A one-dimensional cluster A₃BC with contact forces

The real line holds three bosons A of mass 4, one particle B of mass 9 and one particle C of mass 4. H = Σpᵢ²/2mᵢ + Σgᵢⱼδ(xᵢ − xⱼ) over ten pairs (ħ = 1), where g(AA) = −1, g(AB) = −1, g(AC) = −3 and g(BC) = −2. Is A₃BC stable, and where is the bottom E of its spectrum?

Decimal bounds, including those on the margin of stability, are rounded outwards (lower ones down, upper ones up). Percentages come from the printed bounds.

A pair of reduced mass μ has the cusp exp(−κ|x|), with κ = −μg: κ(AA) = 1 × 2 = 2, κ(AB) = 1 × 36/13 = 36/13, κ(AC) = 3 × 2 = 6 and κ(BC) = 2 × 36/13 = 72/13. So A₂ is bound at −½ × 2 × 1 = −1, AB is bound at −½ × 36/13 × 1 = −18/13, AC is bound at −½ × 6 × 3 = −9 and BC is bound at −½ × 72/13 × 2 = −72/13.

Hall–Post: the internal kinetic energy is the sum of the pairs' relative ones with weights (mᵢ + mⱼ)/25, and each weight divides that pair's energy. That gives E ≥ −3 × 1/(8/25) − 3 × (18/13)/(13/25) − 3 × 9/(8/25) − (72/13)/(13/25) = −75975/676 ≥ −112.3891.

Barta: E is at least the least Hψ/ψ of any positive ψ. The product ψ of the ten cusps cancels every δ, and decays in each gap at the rate a = Σκ of the pairs spanning it. With vᵢ = −∂ᵢ ln ψ/mᵢ, the ten orderings up to reflection have
ordering | a | v | Hψ/ψ = −Σ½mv² | probability, rounded to sum to 1
AAABC | 166/13, 280/13, 342/13, 306/13 | −83/26, −57/26, −31/26, 4/13, 153/26 | −17326/169 | 0.0616
AAACB | 166/13, 280/13, 342/13, 180/13 | −83/26, −57/26, −31/26, 81/26, 20/13 | −10630/169 | 0.1047
AABAC | 166/13, 280/13, 316/13, 306/13 | −83/26, −57/26, −4/13, 5/26, 153/26 | −16858/169 | 0.0666
AABCA | 166/13, 280/13, 316/13, 166/13 | −83/26, −57/26, −4/13, 75/26, 83/26 | −11398/169 | 0.1228
AACAB | 166/13, 280/13, 274/13, 180/13 | −83/26, −57/26, 3/26, 47/26, 20/13 | −7978/169 | 0.1306
AACBA | 166/13, 280/13, 274/13, 166/13 | −83/26, −57/26, 3/26, 12/13, 83/26 | −9166/169 | 0.1416
ABAAC | 166/13, 274/13, 316/13, 306/13 | −83/26, −12/13, −21/26, 5/26, 153/26 | −16030/169 | 0.0681
ABACA | 166/13, 274/13, 316/13, 166/13 | −83/26, −12/13, −21/26, 75/26, 83/26 | −10570/169 | 0.1255
ACAAB | 166/13, 316/13, 274/13, 180/13 | −83/26, −75/26, 21/26, 47/26, 20/13 | −9382/169 | 0.1157
BAAAC | 180/13, 274/13, 316/13, 306/13 | −20/13, −47/26, −21/26, 5/26, 153/26 | −14842/169 | 0.0628
The least value, in AAABC, proves E ≥ −17326/169 ≥ −102.5208. The probabilities go as 1/Πa, and averaging with their unrounded values gives E ≤ −67.9159.

The v need not be a gradient. Squaring ∂ᵢ + mᵢvᵢ proves E ≥ −max Σ½mv² whenever the separation speeds of two neighbours, before and after their exchange, add up to at least −2g: 2 for AA, 2 for AB, 6 for AC and 4 for BC. The optimum rounds to this, with v reversed and negated in mirror images.
ordering | v | Σ½mv²
AAABC | −2.92, −1.92, −0.92, 0.49, 4.63 | 70.07265
AAACB | −3.39, −2.39, −1.39, 2.31, 2.17 | 70.13485
AABAC | −2.84, −1.84, −0.24, 0.35, 4.84 | 70.2578
AABCA | −3.15, −2.15, −0.38, 2.33, 3.84 | 70.0888
AACAB | −3.73, −2.73, −0.18, 2.12, 2.02 | 70.147
AACBA | −3.62, −2.62, −0.01, 1.28, 3.38 | 70.1594
ABAAC | −2.76, −0.95, −0.55, 0.45, 4.99 | 70.10665
ABACA | −3.08, −1.12, −0.89, 2.5, 3.96 | 70.065
ACAAB | −4.06, −2.65, 0.8, 1.8, 1.84 | 70.0074
BAAAC | −1.66, −1.47, −0.47, 0.53, 5.12 | 70.1544
In AABCA, for instance, AA has 2 × 1 = 2, AB has 1.77 + 0.23 = 2 with ABACA, BC has 2.71 + 1.29 = 4 with AACBA and CA has 1.51 + 4.49 = 6 with AABAC. Hence E ≥ −70.2578.

For an upper bound, let the rate in a gap depend freely on the two groups that it separates: a = 13.6 for A–A₂BC, 16.3 for B–A₃C, 20.9 for C–A₃B, 22.5 for A₂–ABC, 22.7 for AB–A₂C, 24.2 for AC–A₂B and 26.5 for BC–A₃.
ordering | probability, rounded to sum to 1 | v | Σ½mv² | contacts Σga
AAABC | 0.0746 | −3.4, −2.225, −1, 28/45, 5.225 | 91.36 | −13.6 − 22.5 − 26.5 − 41.8 = −104.4
AAACB | 0.0957 | −3.4, −2.225, −1, 2.55, 163/90 | 62.79 | −13.6 − 22.5 − 79.5 − 32.6 = −148.2
AABAC | 0.0817 | −3.4, −2.225, −17/90, 0.825, 5.225 | 89.14 | −13.6 − 22.5 − 24.2 − 62.7 = −123
AABCA | 0.1256 | −3.4, −2.225, −17/90, 2.65, 3.4 | 70.35 | −13.6 − 22.5 − 48.4 − 40.8 = −125.3
AACAB | 0.1117 | −3.4, −2.225, −0.05, 1.6, 163/90 | 52.91 | −13.6 − 67.5 − 68.1 − 16.3 = −165.5
AACBA | 0.1339 | −3.4, −2.225, −0.05, 91/90, 3.4 | 60.75 | −13.6 − 67.5 − 45.4 − 13.6 = −140.1
ABAAC | 0.0810 | −3.4, −91/90, −0.375, 0.825, 5.225 | 83.96 | −13.6 − 22.7 − 24.2 − 62.7 = −123.2
ABACA | 0.1244 | −3.4, −91/90, −0.375, 2.65, 3.4 | 65.17 | −13.6 − 22.7 − 72.6 − 40.8 = −149.7
ACAAB | 0.1038 | −3.4, −2.65, 0.375, 1.6, 163/90 | 57.33 | −40.8 − 72.6 − 22.7 − 16.3 = −152.4
BAAAC | 0.0676 | −163/90, −1.6, −0.375, 0.825, 5.225 | 76.12 | −16.3 − 22.7 − 24.2 − 62.7 = −125.9
The unrounded entries give E ≤ −68.9450, and sums of 3, 8 and 24 such functions, with identical particles told apart and then symmetrized, give −69.1402, −69.3058 and −69.3841 (4.2 s).

Against E ≤ −69.3841, relative gaps are 62% for Hall–Post, 48% for Barta and 1.1% for the unrounded v, whose bound is −70.1186 (30 ms). Uncertified, the optimum's multipliers (and the trial state) give probability 0.125 (0.131) to AACBA, 0.127 (0.127) to AABCA and 0.121 (0.124) to ABACA, the trial state's three likeliest orderings, while ⟨δ⟩ is 6.41 (6.55) for AA, 7.26 (7.43) for AB, 8.89 (8.70) for AC and 9.62 (9.32) for BC.

The same bound on the fragments gives thresholds of at least −43.6735 for B + A₃C, at least −41.5451 for A + A₂BC, at least −24.6630 for AB + A₂C, at least −21.3198 for A₂ + ABC, at least −14.0269 for AC + A₂B, at least −11.9240 for C + A₃B and −124/13 for BC + A₃. So A₃BC is stable, by at least 25.7106, or about 37% of |E|.